Four protons and six neutrons in the 0f7/2 shell with a delta force: bounds on the lowest T = 1 level

Four protons and six neutrons occupy one j = 7/2 orbit, a finite basis of 16 states, as in the simplest model of ⁵⁰Cr on a ⁴⁰Ca core. In MeV,
H = −2 n₀ − 1.05 n₁ − 0.48 n₂ − 0.49 n₃ − 0.23 n₄ − 0.47 n₅ − 0.12 n₆ − 0.82 n₇,
where n_J counts the pairs of angular momentum J = 0, …, 7 (isospin 1 for even J, 0 for odd). The pair energies are those of an attractive contact force, scaled and rounded. Bound E, the lowest of the 124 levels with isospin T = 1 and any total spin I.

Bounds are rounded outwards (lower ones down, upper ones up), and the certificate's collected terms down. Gaps and percentages come from the printed numbers.

⟨H⟩ depends only on the mean n_J ≥ 0, so minimizing it under any conditions that every state obeys bounds E from below. There are 10·9/2 = 45 pairs, so E ≥ 45·(−2) = −90. Written as a sum over pairs, T² fixes Y = n₀ + n₂ + n₄ + n₆ at T(T + 1)/2 + 3·10·8/8 = 31. These sum rules give −76.70, at n₀ = 31 and n₁ = 14.

The square of the rank-k multipole operator (k = 1, …, 7) can't be negative. Recoupled into pairs, it is G_k = 10 + 2 Σ R_k(J) n_J ≥ 0, with R_k(J) = −8(−1)^J{7/2 7/2 J; 7/2 7/2 k} (a 6j symbol). The isovector one (k ≥ 1) is G′_k = 30 + 2 (Σ_(J even) − 3 Σ_(J odd)) R_k(J) n_J ≥ 0. The six holes form pairs too. In a channel of w = 2J + 1 (singlet) or 3(2J + 1) (triplet) states, reordering the operators counts h_J = n_J + w(1 − 2·10/16) ≥ 0 of them, so n₀ ≥ 3/4, n₁ ≥ 3/4, n₂ ≥ 15/4, n₃ ≥ 7/4, n₄ ≥ 27/4, n₅ ≥ 11/4, n₆ ≥ 39/4 and n₇ ≥ 15/4. The SO(5) quasi-spin Casimir gives n₀ = [(10 − v)(12 − v)/4 + t(t + 1) − 2]/8 at seniority v and reduced isospin t. State counting allows (v, t) = (0, 0), (2, 1), (4, 2), (4, 1), (4, 0) and (6, 1), with n₀ = 7/2, 5/2, 2, 3/2, 5/4 and 3/4, so n₀ ≤ 7/2.

Of these 23 inequalities the minimum violates 13. Each step imposes the violated one that raises the bound most. Only the closest runners-up are named, and bounds come from the unrounded minima.
1. Imposing n₀ ≤ 7/2 gives E ≥ −34.90, at n₀ = 7/2, n₁ = 14 and n₂ = 55/2. In its place, G′₇ (which was −97) would give −43.32, G₃ (which was −69) would give −45.12 and G₇ (which was −30) would give −48.23.
2. G₁ = 10 − (126 n₀ + 118 n₁ + 102 n₂ + 78 n₃ + 46 n₄ + 6 n₅ − 42 n₆ − 98 n₇)/63 is −67.7 there. Imposing G₁ ≥ 0 gives E ≥ −28.57, at n₀ = 7/2, n₂ = 679/36, n₆ = 311/36 and n₇ = 14. In its place, G′₇ (which was −68) would give −30.84, G₆ (which was −11) would give −31.38 and n₆ ≥ 39/4 would give −31.39.
3. Imposing n₅ ≥ 11/4 gives E ≥ −26.90, at n₀ = 7/2, n₂ = 135/8, n₅ = 11/4, n₆ = 85/8 and n₇ = 45/4. In its place, G₇ (which was −15) would give −27.04.
4. Imposing n₃ ≥ 7/4 gives E ≥ −25.55, at n₀ = 7/2, n₂ ≈ 14.74, n₃ = 7/4, n₅ = 11/4, n₆ = 919/72 and n₇ = 19/2. In its place, G₇ (which was −13) would give −25.56.
5. G₇ = 10 − (12870 n₀ − 10010 n₁ + 6006 n₂ − 2730 n₃ + 910 n₄ − 210 n₅ + 30 n₆ − 2 n₇)/6435 is −9.98 there. Imposing G₇ ≥ 0 gives E ≥ −24.50, at n₀ = 7/2, n₁ ≈ 3.38, n₂ ≈ 9.66, n₃ = 7/4, n₅ = 11/4, n₆ ≈ 17.84 and n₇ ≈ 6.12. In its place, n₄ ≥ 27/4 would give −24.81.
6. G₃ = 10 − (462 n₀ + 286 n₁ + 22 n₂ − 186 n₃ − 202 n₄ + 6 n₅ + 238 n₆ − 98 n₇)/231 is −16.6 there. Imposing G₃ ≥ 0 gives E ≥ −23.90, at n₀ = 7/2, n₁ ≈ 2.03, n₂ = 385/64, n₃ = 7/4, n₄ = 595/64, n₅ = 11/4, n₆ = 195/16 and n₇ ≈ 7.47. In its place, n₄ ≥ 27/4 would give −24.06.
7. G′₁ = 30 − (126 n₀ − 354 n₁ + 102 n₂ − 234 n₃ + 46 n₄ − 18 n₅ − 42 n₆ + 294 n₇)/63 is −1.6 there. Imposing G′₁ ≥ 0 gives E ≥ −23.83, at n₀ = 7/2, n₁ ≈ 2.144, n₂ ≈ 5.674, n₃ = 7/4, n₄ ≈ 9.567, n₅ = 11/4, n₆ ≈ 12.259 and n₇ ≈ 7.356.
8. G₅ = 10 − (6006 n₀ + 286 n₁ − 3146 n₂ + 78 n₃ + 2678 n₄ − 2178 n₅ + 742 n₆ − 98 n₇)/3003 is −0.63 there. Imposing G₅ ≥ 0 gives E ≥ −23.71, at n₀ = 7/2, n₁ = 15/8, n₂ = 374/63, n₃ = 183/88, n₄ ≈ 9.14, n₅ = 11/4, n₆ ≈ 12.43 and n₇ = 321/44.
Now all 23 hold, and n₃ ≥ 7/4 is no longer tight. For a certificate, subtract the conditions with rounded multipliers, collect terms, and give all 45 pairs the lowest coefficient:
H ≥ H − 0.2183 (7/2 − n₀) − 0.2705 G₁ − 0.2107 h₅ − 0.293 G₃ − 0.1176 G′₁ − 0.1955 G₅ − 0.7942 (Y − 31)
≥ 13.3175 − 0.8227 n₀ − 0.8228 n₁ − 0.8228 n₂ − 0.8228 n₃ − 0.8227 n₄ − 0.8228 n₅ − 0.8228 n₆ − 0.8227 n₇
≥ 13.3175 − 45·0.8228 ≥ −23.71.
Leaving out one group at a time, the linear program falls to −24.70 without the odd-rank G_k, to −24.07 without the hole pairs and to −23.90 without the G′_k, and can spare seniority or the even-rank G_k.

Trial states in this sector bound E from above. The one of seniority 0, with n_J ≈ 3.50, 1.17, 5.09, 2.72, 9.17, 4.28, 13.24, 5.83, gives E ≤ −22.49. The best T = 1 vector in 166 determinants (30 ms), with n_J ≈ 3.39, 1.40, 5.43, 2.52, 9.15, 3.85, 13.03, 6.23, gives E ≤ −22.681. The best vector's excess of 1.029 MeV over −23.71 comes from the certificate's terms (multiplier times value in the unrounded state), led by 0.1176·5.70 for G′₁ (65%), 0.2107·1.10 for h₅ (23%), 0.1955·0.325 for G₅ (6%), 0.293·0.117 for G₃ (3%) and 0.2183·0.109 for (7/2 − n₀) (2%). The other 1% is rounding and smaller terms.

For O of the form a†a†a† (T1) or a†a†a (T2), the three-body terms of O†O + OO† ≥ 0 cancel, which leaves 37 matrix conditions on the n_J, of size ≤ 8. Step 8 violates twelve, above all T2 at rank 9/2 and isospin 1/2. That one implies −75 n₀ + 154 n₁ − 29 n₂ + 120 n₃ − 13 n₄ + 67 n₅ + 19 n₆ − 68 n₇ ≥ 0, where step 8 has −91, and this cut alone gives −23.25. With all 37, a minimum (uncertified) has n_J ≈ 3.35, 1.51, 5.53, 2.40, 9.18, 3.72, 12.94, 6.37.
conditions | E ≥ | gap | time
sum rules | −76.70 | 1217% | <1 ms
linear program | −23.71 | 23% | 3 ms
+ T1 | −23.71 | 23% | 30 ms
+ T2 | −22.760 | 1.8% | 70 ms
Gaps to the upper bound are shares of the 4.438 MeV of binding below −18.243, the mean energy of all T = 1 states. So −22.760 ≤ E ≤ −22.681 MeV, with the lower bound from the T2 row, whose own certificate isn't printed.

At fixed I, Σ J(J + 1) n_J is fixed too, and each spin gets its own two lower bounds and upper bound. Here are eight of them.
I | levels | linear program | + T1, T2 | E ≤
0 | 5 | −23.71 | −22.74 | −22.68
1 | 4 | −21.21 | −20.56 | −19.61
2 | 13 | −22.49 | −21.97 | −21.41
3 | 11 | −21.12 | −20.49 | −19.66
4 | 17 | −22.35 | −21.83 | −20.89
5 | 13 | −21.61 | −21.09 | −20.12
6 | 16 | −22.14 | −21.57 | −20.86
7 | 11 | −20.72 | −20.14 | −19.22
The lowest T = 1 level lies at or below −22.68. Run on all 15 possible spins, listed or not, the linear program proves that it has I = 0, the least bound among the rest being −22.49 at I = 2. The least of all the spins' bounds, at I = 0, sharpens the result to E ≥ −22.74 MeV.